NH₃⁹⁺ as an irregular cluster: a two-sided bound from Temple's inequality, with the next level bounded by Sturmians

An electron moves around these fixed nuclei, with positions (x, y, z) in bohr:
  1: charge 7 at (0, 0, 0)
  2: charge 1 at (0.19, −0.11, 0.19)
  3: charge 1 at (0.26, −0.18, −0.06)
  4: charge 1 at (0.31, 0.1, 0.03)
E is the ground-state energy. In atomic units, without the constant repulsion between the nuclei, H = −∇²/2 + V, where V is the sum over the nuclei of −(charge)/(distance from the nucleus). Write Δ for ∇².
A variational calculation with many Gaussians gives E ≈ −34.068 (computed). It guides the search, but the proof does not rely on it. The task is to bound E from both sides, without a basis set. Proved bounds are rounded outwards at each step, and the window comes from the printed bounds.

Let E₁ be the next level. On these states (H − E)(H − E₁) ≥ 0, as no level lies between. For a trial state with mean ⟨H⟩ < E₁ and variance σ² = ⟨H²⟩ − ⟨H⟩², that gives
  ⟨H⟩ − σ²/(E₁ − ⟨H⟩) ≤ E ≤ ⟨H⟩ (Temple's inequality).
E₁ may be replaced by a proved lower bound that is still above ⟨H⟩, but not by a variational estimate, which is too high. So first bound E₁ from below.

Let T = (k² − ∇²)/2. By the Birman–Schwinger principle, H has as many levels below −k²/2 as −kT⁻¹V has eigenvalues above k. For one nucleus of charge Z, that operator's eigenvalues are Z/n, and its eigenfunctions are the Sturmians of shell n, which are hydrogen-like orbitals that all have the exponent k. Keep the shells n ≤ N on each nucleus, and raise its other eigenvalues to Z/(N + 1). In the inner product ⟨f|T|g⟩, that gives
  −kT⁻¹V ≤ C + F,
where the number C is the sum of Z/(N + 1) over the nuclei, and F is the sum of Z(1/n − 1/(N + 1)) times the projection on each shell that is kept. F has finite rank, so its eigenvalues are those of a small matrix of the Sturmians' overlaps. These are polynomials times exponentials, such as (1 + kR) exp(−kR) for two 1s Sturmians a distance R apart. If C plus F's second largest eigenvalue on these states is at most k, then E₁ ≥ −k²/2. Here are the smallest such k, rounded up, as shells are added:
  N | size of the matrix | C | k | F's two largest eigenvalues | −k²/2, rounded down
  1 | 4 | 5.000 | 5.62 | 3.912, 0.613 | −16
  2 | 20 | 3.333 | 5.27 | 5.525, 1.932 | −14
One more step, not shown, raises the bound by less than 5% of its distance from the computed E, so it is not kept. At k = 5.27, the condition was verified in interval arithmetic, which proves E₁ ≥ −14.

Terms that are alike share a coefficient, and are written as sums:
  Σ is over all the nuclei
  Σ_A is over nucleus 1
  Σ_D is over nucleus 4
  Σ_K is over the pair (2, 3), 0.27 apart
  Σ_L is over the pair (1, 2), 0.29 apart
  Σ_M is over the pair (1, 3), 0.32 apart
  Σ_N is over the pair (2, 4), 0.29 apart
  Σ_O is over the pair (3, 4), 0.30 apart
  Σ_P is over the pair (1, 4), 0.33 apart
  Σ_T is over the triple (2, 3, 4)
  Σ_U is over the triple (1, 2, 3)
Inside a sum, a, b and d are the electron's distances from the first, second and third nucleus. So |∇a| = 1 and Δa = 2/a, and c = ∇a·∇b is the cosine of the angle between the directions to the two nuclei. Also r² = x² + y² + z².

Now take ψ = P, with P a combination of Slater-like functions, so that Hψ = VP − ΔP/2. The variance is the mean square of Hψ/ψ − ⟨H⟩, the deviation of the local energy. The tables of regions show where that is large, but do not steer the search. Each round scans a fixed list of functions, with exponents and constants sized from the variational calculation, skipping any that are nearly combinations of those in use. Of the candidates that do not raise ⟨H⟩ too far, it keeps the one that gives the least σ². The others shown are sampled afterwards, favouring a low σ² or ⟨H⟩ but leaving out near-ties with the one kept. These rounds are only computed, and the last state is then treated rigorously.

Using the computed E, draw an exponent at random near 0.9√(−2E), and round it. Start with equal orbitals on all the nuclei, P = Σ(exp(−7.3a)).
Then ⟨H⟩ ≈ −25.3 and σ² ≈ 670. Temple's correction is about 670/11 ≈ 61.

Round 1. The variance comes from these regions:
  region | probability | share of σ² | mean deviation there
  within 0.1 of nucleus 1 | 4% | 10% | −37
  within 0.1 of nucleus 2 | 5% | 24% | 35
  within 0.1 of nucleus 3 | 4% | 26% | 39
  within 0.1 of nucleus 4 | 4% | 26% | 41
  in between | 71% | 13% | −4
  over 0.3 from every nucleus | 12% | 1% | −5
Some of the candidates have these Laplacians:
  f = Σ_M(exp(−7.3a)/(0.2 + b)), Δf = Σ_M((−14.6/(a(0.2 + b)) + 53.29/(0.2 + b) − 2/(b(0.2 + b)²) + 14.6c/(0.2 + b)² + 2/(0.2 + b)³) exp(−7.3a)).
  f = Σ_M((b − a) exp(−7.3b)), Δf = Σ_M((−2/a + 2/b − 14.6(b − a)/b + 14.6(c − 1) + 53.29(b − a)) exp(−7.3b)).
  f = Σ_A(exp(−7.3a)), Δf = Σ_A((53.29 − 14.6/a) exp(−7.3a)).
  f = Σ_O((b² − a²) exp(−20b)), Δf = Σ_O((40a²/b − 120b − 400a² + 80ac + 400b²) exp(−20b)).
  f = Σ_N((a − b) exp(−7.3a)), Δf = Σ_N((2/a − 14.6(a − b)/a − 2/b + 14.6(c − 1) + 53.29(a − b)) exp(−7.3a)).
  f = Σ_M(exp(−1.46a − 5.84b)), Δf = Σ_M((−2.92/a − 11.68/b + 2.1316(17 + 8c)) exp(−1.46a − 5.84b)).
With the coefficients that minimize σ² for each of the 90 candidates, the results include:
  function | its coefficient | ⟨H⟩ | σ²
  Σ_M(exp(−7.3a)/(0.2 + b)) | 13 | −32.96 | 126
  Σ_M((b − a) exp(−7.3b)) | 1.8 | −26.71 | 540
  Σ_A(exp(−7.3a)) | 33 | −33.91 | 8.66
  Σ_O((b² − a²) exp(−20b)) | 4.5 | −25.71 | 534
  Σ_N((a − b) exp(−7.3a)) | 1.8 | −25.50 | 565
  Σ_M(exp(−1.46a − 5.84b)) | 0.61 | −24.93 | 658
Keep Σ_A(exp(−7.3a)). Rounded, P = Σ(exp(−7.3a)) + 30 Σ_A(exp(−7.3a)).
Then ⟨H⟩ ≈ −33.92 and σ² ≈ 8.7. Temple's correction is about 8.7/20 ≈ 0.44.

Round 2. The variance comes from these regions:
  region | probability | share of σ² | mean deviation there
  within 0.1 of nucleus 1 | 17% | 22% | 1.3
  within 0.1 of nucleus 2 | 1% | 4% | −3
  within 0.1 of nucleus 3 | 1% | 5% | within ±0.5
  within 0.1 of nucleus 4 | 1% | 5% | within ±0.5
  in between | 68% | 54% | −0.7
  over 0.3 from every nucleus | 12% | 10% | 2.4
Some of the candidates have these Laplacians:
  f = Σ_A(a² exp(−7.3a)), Δf = Σ_A((6 − 43.8a + 53.29a²) exp(−7.3a)).
  f = Σ_M(exp(−5.84a − 1.46b)), Δf = Σ_M((−11.68/a − 2.92/b + 2.1316(17 + 8c)) exp(−5.84a − 1.46b)).
  f = x exp(−10√(0.1 + r²)), Δf = (100r²x/(0.1 + r²) + 10r²x/((0.1 + r²)√(0.1 + r²)) − 50x/√(0.1 + r²)) exp(−10√(0.1 + r²)).
  f = Σ_L((a − b) exp(−7.3a)), Δf = Σ_L((2/a − 14.6(a − b)/a − 2/b + 14.6(c − 1) + 53.29(a − b)) exp(−7.3a)).
With the coefficients that minimize σ² for each of the 89 candidates, the results include:
  function | its coefficient | ⟨H⟩ | σ²
  Σ_A(a² exp(−7.3a)) | no gain (meaning under about 1%)
  Σ_M(exp(−5.84a − 1.46b)) | 15 | −33.96 | 4.09
  x exp(−10√(0.1 + r²)) | 190 | −34.01 | 5.29
  Σ_L((a − b) exp(−7.3a)) | 14 | −33.96 | 3.83
  Σ_T(exp(−2.5a − 2.5b − 2.5d)) | 26 | −33.96 | 5.95
Keep Σ_L((a − b) exp(−7.3a)). Rounded, P = Σ(exp(−7.3a)) + 50 Σ_A(exp(−7.3a)) + 14 Σ_L((a − b) exp(−7.3a)).
Then ⟨H⟩ ≈ −33.96 and σ² ≈ 3.9. Temple's correction is about 3.9/20 ≈ 0.20.

Round 3. The variance comes from these regions:
  region | probability | share of σ² | mean deviation there
  within 0.1 of nucleus 1 | 17% | 4% | −0.4
  within 0.1 of nucleus 2 | 1% | 3% | −2.6
  within 0.1 of nucleus 3 | 1% | 4% | −4.0
  within 0.1 of nucleus 4 | 1% | 4% | −3.5
  in between | 68% | 62% | −0.3
  over 0.3 from every nucleus | 12% | 23% | 2.6
Some of the candidates have these Laplacians:
  f = Σ_N(exp(−3.65a − 3.65b)), Δf = Σ_N((−7.3/a − 7.3/b + 26.645(1 + c)) exp(−3.65a − 3.65b)).
  f = Σ_M(b² exp(−7.3a)), Δf = Σ_M((6 − 14.6b²/a + 53.29b² − 29.2bc) exp(−7.3a)).
  f = exp(−7.3√(0.1 + r²)), Δf = (53.29r²/(0.1 + r²) + 7.3r²/((0.1 + r²)√(0.1 + r²)) − 21.9/√(0.1 + r²)) exp(−7.3√(0.1 + r²)).
With the coefficients that minimize σ² for each of the 88 candidates, the results include:
  function | its coefficient | ⟨H⟩ | σ²
  Σ_N(exp(−3.65a − 3.65b)) | 1.8 | −33.969 | 3.66
  Σ_M(b² exp(−7.3a)) | −18 | −34.040 | 1.91
  x exp(−10√(0.1 + r²)) | 190 | −34.032 | 1.66
  exp(−7.3√(0.1 + r²)) | −10 | −34.005 | 3.03
Keep x exp(−10√(0.1 + r²)). Rounded, P = Σ(exp(−7.3a)) + 50 Σ_A(exp(−7.3a)) + 13 Σ_L((a − b) exp(−7.3a)) + 200x exp(−10√(0.1 + r²)).
Then ⟨H⟩ ≈ −34.032 and σ² ≈ 1.7. Temple's correction is about 1.7/20 ≈ 0.085.

Round 4. The variance comes from these regions:
  region | probability | share of σ² | mean deviation there
  within 0.1 of nucleus 1 | 17% | 5% | −0.1
  within 0.1 of nucleus 2 | 1% | 3% | −1.5
  within 0.1 of nucleus 3 | 1% | 5% | −2.4
  within 0.1 of nucleus 4 | 1% | 4% | −1.7
  in between | 69% | 53% | −0.1
  over 0.3 from every nucleus | 11% | 30% | 1.5
Some of the candidates have these Laplacians:
  f = Σ_M((b² − a²) exp(−20b)), Δf = Σ_M((40a²/b − 120b − 400a² + 80ac + 400b²) exp(−20b)).
  f = Σ_O((a + b)² exp(−3.65a − 3.65b)), Δf = Σ_O((4(a + b)/a − 7.3(a + b)²/a + 4(a + b)/b − 7.3(a + b)²/b + 4(1 + c) − 29.2(1 + c)(a + b) + 26.645(1 + c)(a + b)²) exp(−3.65a − 3.65b)).
  f = Σ_M(b exp(−7.3a)), Δf = Σ_M((2/b − 14.6b/a + 53.29b − 14.6c) exp(−7.3a)).
  f = y² exp(−7.3√(0.1 + r²))/(0.1 + r²), Δf = (2/(0.1 + r²) − 51.1y²/((0.1 + r²)√(0.1 + r²)) − 14y²/(0.1 + r²)² + 53.29r²y²/(0.1 + r²)² + 36.5r²y²/((0.1 + r²)²√(0.1 + r²)) + 8r²y²/(0.1 + r²)³) exp(−7.3√(0.1 + r²)).
  f = Σ_L((b² − a²) exp(−20b)), Δf = Σ_L((40a²/b − 120b − 400a² + 80ac + 400b²) exp(−20b)).
  f = Σ_M(ab exp(−3.65a − 3.65b)), Δf = Σ_M((2a/b + 2b/a − 7.3a(2 + c) − 7.3b(2 + c) + 2c + 26.645ab(1 + c)) exp(−3.65a − 3.65b)).
With the coefficients that minimize σ² for each of the 87 candidates, the results include:
  function | its coefficient | ⟨H⟩ | σ²
  Σ_M((b² − a²) exp(−20b)) | no gain
  Σ_O((a + b)² exp(−3.65a − 3.65b)) | −5.8 | −34.052 | 1.06
  Σ_M(b exp(−7.3a)) | −9.2 | −34.050 | 1.13
  y² exp(−7.3√(0.1 + r²))/(0.1 + r²) | −10 | −34.039 | 1.46
  Σ_L((b² − a²) exp(−20b)) | no gain
  Σ_M(ab exp(−3.65a − 3.65b)) | −21 | −34.053 | 1.17
  Σ_M(exp(−7.3a)/(0.2 + b)) | 1.5 | −34.043 | 1.29
Keep Σ_O((a + b)² exp(−3.65a − 3.65b)). Rounded, P = Σ(exp(−7.3a)) + 50 Σ_A(exp(−7.3a)) + 15 Σ_L((a − b) exp(−7.3a)) + 200x exp(−10√(0.1 + r²)) − 6 Σ_O((a + b)² exp(−3.65a − 3.65b)).
Then ⟨H⟩ ≈ −34.052 and σ² ≈ 1.1. Temple's correction is about 1.1/20 ≈ 0.055.

Round 5. The variance comes from these regions:
  region | probability | share of σ² | mean deviation there
  within 0.1 of nucleus 1 | 17% | 10% | 0.2
  within 0.1 of nucleus 2 | 1% | 3% | −0.9
  within 0.1 of nucleus 3 | 1% | 6% | −1.3
  within 0.1 of nucleus 4 | 1% | 6% | −0.6
  in between | 70% | 51% | −0.1
  over 0.3 from every nucleus | 10% | 24% | 0.5
Some of the candidates have these Laplacians:
  f = Σ_P(exp(−1.46a − 5.84b)), Δf = Σ_P((−2.92/a − 11.68/b + 2.1316(17 + 8c)) exp(−1.46a − 5.84b)).
  f = Σ_D(exp(−7.3a)), Δf = Σ_D((53.29 − 14.6/a) exp(−7.3a)).
  f = Σ_O(exp(−1.46a − 5.84b)), Δf = Σ_O((−2.92/a − 11.68/b + 2.1316(17 + 8c)) exp(−1.46a − 5.84b)).
  f = Σ_D(a² exp(−20a)), Δf = Σ_D((6 − 120a + 400a²) exp(−20a)).
With the coefficients that minimize σ² for each of the 86 candidates, the results include:
  function | its coefficient | ⟨H⟩ | σ²
  Σ_P(exp(−1.46a − 5.84b)) | no gain
  Σ_T(exp(−2.5a − 2.5b − 2.5d)) | 4.2 | −34.056 | 0.822
  Σ_D(exp(−7.3a)) | no gain
  Σ_U(exp(−2.5a − 2.5b − 2.5d)) | 5.0 | −34.055 | 0.768
  Σ_O(exp(−1.46a − 5.84b)) | no gain
  Σ_D(a² exp(−20a)) | 30 | −34.052 | 1.05
  Σ_M(b exp(−7.3a)) | −6.1 | −34.058 | 0.874
Keep Σ_U(exp(−2.5a − 2.5b − 2.5d)). Rounded, P = Σ(exp(−7.3a)) + 67 Σ_A(exp(−7.3a)) + 15 Σ_L((a − b) exp(−7.3a)) + 240x exp(−10√(0.1 + r²)) − 8 Σ_O((a + b)² exp(−3.65a − 3.65b)) + 5 Σ_U(exp(−2.5a − 2.5b − 2.5d)).
Then ⟨H⟩ ≈ −34.056 and σ² ≈ 0.77. Temple's correction is about 0.77/20 ≈ 0.039.

Round 6. The variance comes from these regions:
  region | probability | share of σ² | mean deviation there
  within 0.1 of nucleus 1 | 17% | 7% | within ±0.05
  within 0.1 of nucleus 2 | 1% | 1% | −0.2
  within 0.1 of nucleus 3 | 1% | 5% | 0.3
  within 0.1 of nucleus 4 | 1% | 11% | −2.8
  in between | 70% | 45% | −0.1
  over 0.3 from every nucleus | 10% | 31% | 0.7
Some of the candidates have these Laplacians:
  f = Σ_K(exp(−7.3a)/(0.2 + b)), Δf = Σ_K((−14.6/(a(0.2 + b)) + 53.29/(0.2 + b) − 2/(b(0.2 + b)²) + 14.6c/(0.2 + b)² + 2/(0.2 + b)³) exp(−7.3a)).
  f = Σ_O(exp(−3.65a − 7.3b)), Δf = Σ_O((−7.3/a − 14.6/b + 13.3225(5 + 4c)) exp(−3.65a − 7.3b)).
  f = Σ_O(b exp(−7.3a)), Δf = Σ_O((2/b − 14.6b/a + 53.29b − 14.6c) exp(−7.3a)).
  f = Σ_P(exp(−7.3a)/(0.5 + b)), Δf = Σ_P((−14.6/(a(0.5 + b)) + 53.29/(0.5 + b) − 2/(b(0.5 + b)²) + 14.6c/(0.5 + b)² + 2/(0.5 + b)³) exp(−7.3a)).
  f = Σ_N(exp(−7.3a)/(0.5 + b)), Δf = Σ_N((−14.6/(a(0.5 + b)) + 53.29/(0.5 + b) − 2/(b(0.5 + b)²) + 14.6c/(0.5 + b)² + 2/(0.5 + b)³) exp(−7.3a)).
  f = Σ_P(exp(−10a − 10b)), Δf = Σ_P((−20/a − 20/b + 200 + 200c) exp(−10a − 10b)).
With the coefficients that minimize σ² for each of the 85 candidates, the results include:
  function | its coefficient | ⟨H⟩ | σ²
  Σ_K(exp(−7.3a)/(0.2 + b)) | −0.085 | −34.056 | 0.758
  Σ_O(exp(−3.65a − 7.3b)) | 2.2 | −34.057 | 0.672
  Σ_O(b exp(−7.3a)) | −1.1 | −34.056 | 0.716
  Σ_P(exp(−7.3a)/(0.5 + b)) | 9.8 | −34.061 | 0.417
  Σ_N(exp(−7.3a)/(0.5 + b)) | no gain
  Σ_P(exp(−10a − 10b)) | 17 | −34.058 | 0.513
Keep Σ_P(exp(−7.3a)/(0.5 + b)). Rounded, P = Σ(exp(−7.3a)) + 73 Σ_A(exp(−7.3a)) + 15 Σ_L((a − b) exp(−7.3a)) + 200x exp(−10√(0.1 + r²)) − 8 Σ_O((a + b)² exp(−3.65a − 3.65b)) + 10 Σ_U(exp(−2.5a − 2.5b − 2.5d)) + 10 Σ_P(exp(−7.3a)/(0.5 + b)).
Then ⟨H⟩ ≈ −34.061 and σ² ≈ 0.42. Temple's correction is about 0.42/20 ≈ 0.021.
One more round still finds a gain, but only six rounds were planned, so stop here.

For the last state kept, integration with interval arithmetic on boxes, with separate bounds at the nuclei and far away, gives −34.0623 ≤ ⟨H⟩ ≤ −34.0588 and σ² ≤ 0.422. Temple's correction is at most 0.422/20.0 ≤ 0.0211, which proves −34.0834 ≤ E ≤ −34.0588, a window of 0.025.